The ground-state spin of Mn₈ as a butterfly with four outer sites

All 8 sites are Mn³⁺ (s = 2). H = Σ J Sᵢ·Sⱼ over 13 bonds (model values, cm⁻¹):
J = 20 on 1–3, 1–4, 1–5, 1–6, 2–3, 2–4, 2–7, 2–8
J = 12 on 1–2
J = 6 on 3–5, 3–7, 4–6, 4–8
Without diagonalizing, which total spin from 0 to 16 has the least energy E(S)? M is the total Sᶻ.

Bounds are rounded outwards (lower ones down, upper ones up). Differences and the percentage come from the printed bounds.

Lieb–Mattis fails on the loop 1–2–3–1, with its 3 antiferromagnetic bonds. A best collinear state turns 3…8 down and frustrates 1–2, 3–5, 3–7, 4–6, 4–8, for an energy −784 + 2×144 = −496 and |M| = 8.

S(A) sums the spins on the sites A, and a ⊗ b → c gives the sizes of two spins and of their sum. In a coupled state Sᵢ acts as gᵢS(A) (projection theorem), with g = 1 at first. Joining A to B adds the energy K times the product S(A)·S(B), where K = Σ J gᵢgⱼ over the bonds between them:
  Align S(3,4,7,8) to 8: g = 1/4, inner bonds 2×6×4 = 48.
  Align S(5,6) to 4: g = 1/2.
  S₂ with S(3,4,7,8), 2 ⊗ 8 → 6: product (42 − 6 − 72)/2 = −18, K = 4×20×(1/4) = 20, energy −360; g scales by (6 − 18)/42 = −2/7 and 9/7.
  S(2,3,4,7,8) with S(5,6), 6 ⊗ 4 → 10: product (110 − 42 − 20)/2 = 24, K = 2×6×(9/28)×(1/2) = 27/14, energy 324/7; g scales by (42 + 24)/110 = 3/5 and 2/5.
  S₁ with S(2…8), 2 ⊗ 10 → 8: product (72 − 6 − 110)/2 = −22, K = 12×(−6/35) + 2×20×(27/140) + 2×20×(1/5) = 478/35, energy −10516/35.
So min E ≤ 48 − 360 + 324/7 − 10516/35 = −19816/35, with S = 8. A matrix-product state certifies E(8) ≤ −581.44. Any sector with a lower bound above that is out.

Split H − 107M into solvable pieces, whose minima add up to a lower bound. M′ is a piece's own M:
  7 S₁·S(3,5,6) − 35M′ is least at 2 ⊗ 6 → 4: 7×(−14) − 35×4 = −238; likewise S₁·S(4,5,6), S₂·S(3,7,8) and S₂·S(4,7,8)
  3 S(1,2,3)² is least at spin 0: 3×0 = 0; likewise S(1,2,4)²
  3 S(1,3,5)² − 18M′ is least at spin 2: 3×6 − 18×2 = −18; likewise S(1,4,6)², S(2,3,7)² and S(2,4,8)²
  S(1,2)·S(3,4) − M′ is least at 4 ⊗ 4 → 0: −20 − 1×0 = −20
Bonds in several pieces get their full J: 2×6 = 12 on 1–2; 7 + 2×6 + 1 = 20 on 1–3; 2×7 + 6 = 20 on 1–5 (and bonds equivalent by symmetry). The pieces' fields total 2×35 + 2×18 + 1 = 107 on 1, 2, 3, 4; 2×35 + 18 = 88 on 5, 6, 7, 8. The field missing on single spins costs at most 4×19×2 = 152. Subtract the squares' s(s+1) terms, 324. The sum is −4×238 − 4×18 − 20 − 152 − 324 = −1520, so at M = S, E(S) ≥ −1520 + 107S. That reaches −581.44 at S ≈ 8.77, and excludes S ≥ 9.

A moment bound minimizes ⟨H⟩ requiring only ⟨O†O⟩ ≥ 0 for spin polynomials O of a given degree (at degree 3, scalars and vectors on connected sites), and that S² acts as S(S+1) in the moments used. Optimality adds two facts about a sector's lowest state: ⟨[H, Sᵢ·Sⱼ×Sₖ]⟩ = 0, and ⟨[O, [H, O]]⟩ ≥ 0 for O = Σ c Sᵢ·Sⱼ. Certified bounds on E(S) (costs are for S = 8), with a dash where one wasn't run:
S | multiplets | degree 1 (10 moments, <0.1 s) ≥ | degree 2 (128, <0.1 s) ≥ | + optimality (128, 0.2 s) ≥ | + degree 3 (645, 1 s) ≥ | trial ≤
0 | 1085 | −656.13 | −527.89 | – | – | –
1 | 3080 | −683.56 | −544.23 | – | – | –
2 | 4600 | −699.56 | −556.61 | – | – | –
3 | 5460 | −712.42 | −565.59 | – | – | –
4 | 5620 | −722.74 | −572.15 | – | – | –
5 | 5180 | −730.86 | −576.83 | – | – | –
6 | 4340 | −736.97 | −579.96 | – | – | –
7 | 3325 | −741.19 | −581.69 | −581.47 | −579.63 | −579.54
8 | 2331 | −743.61 | −581.99 | −581.92 | −581.45 | −581.44
9 | 1492 | −744.20 | −474.12 | −473.80 | −471.30 | −471.21
The spins not listed are already excluded.

Degree 1 removes none; degree 2 removes S = 0 to 6; optimality removes none; degree 3 removes S = 7. E(8) is enclosed to 0.01 cm⁻¹ (0.0017% of 581.44). So the ground state has S = 8, as the collinear state suggests. The lowest level of another spin lies between −579.96 + 581.44 = 1.48 and −579.54 + 581.45 = 1.91 cm⁻¹ higher.

Uncertified mean ⟨Sᶻᵢ⟩ at M = S = 8 in the last relaxation (trial state in brackets): −1.65 (−1.65) on {1,2}, 1.86 (1.86) on {3,4}, 1.90 (1.89) on {5,6,7,8}. Over all sites they add up to M, apart from rounding.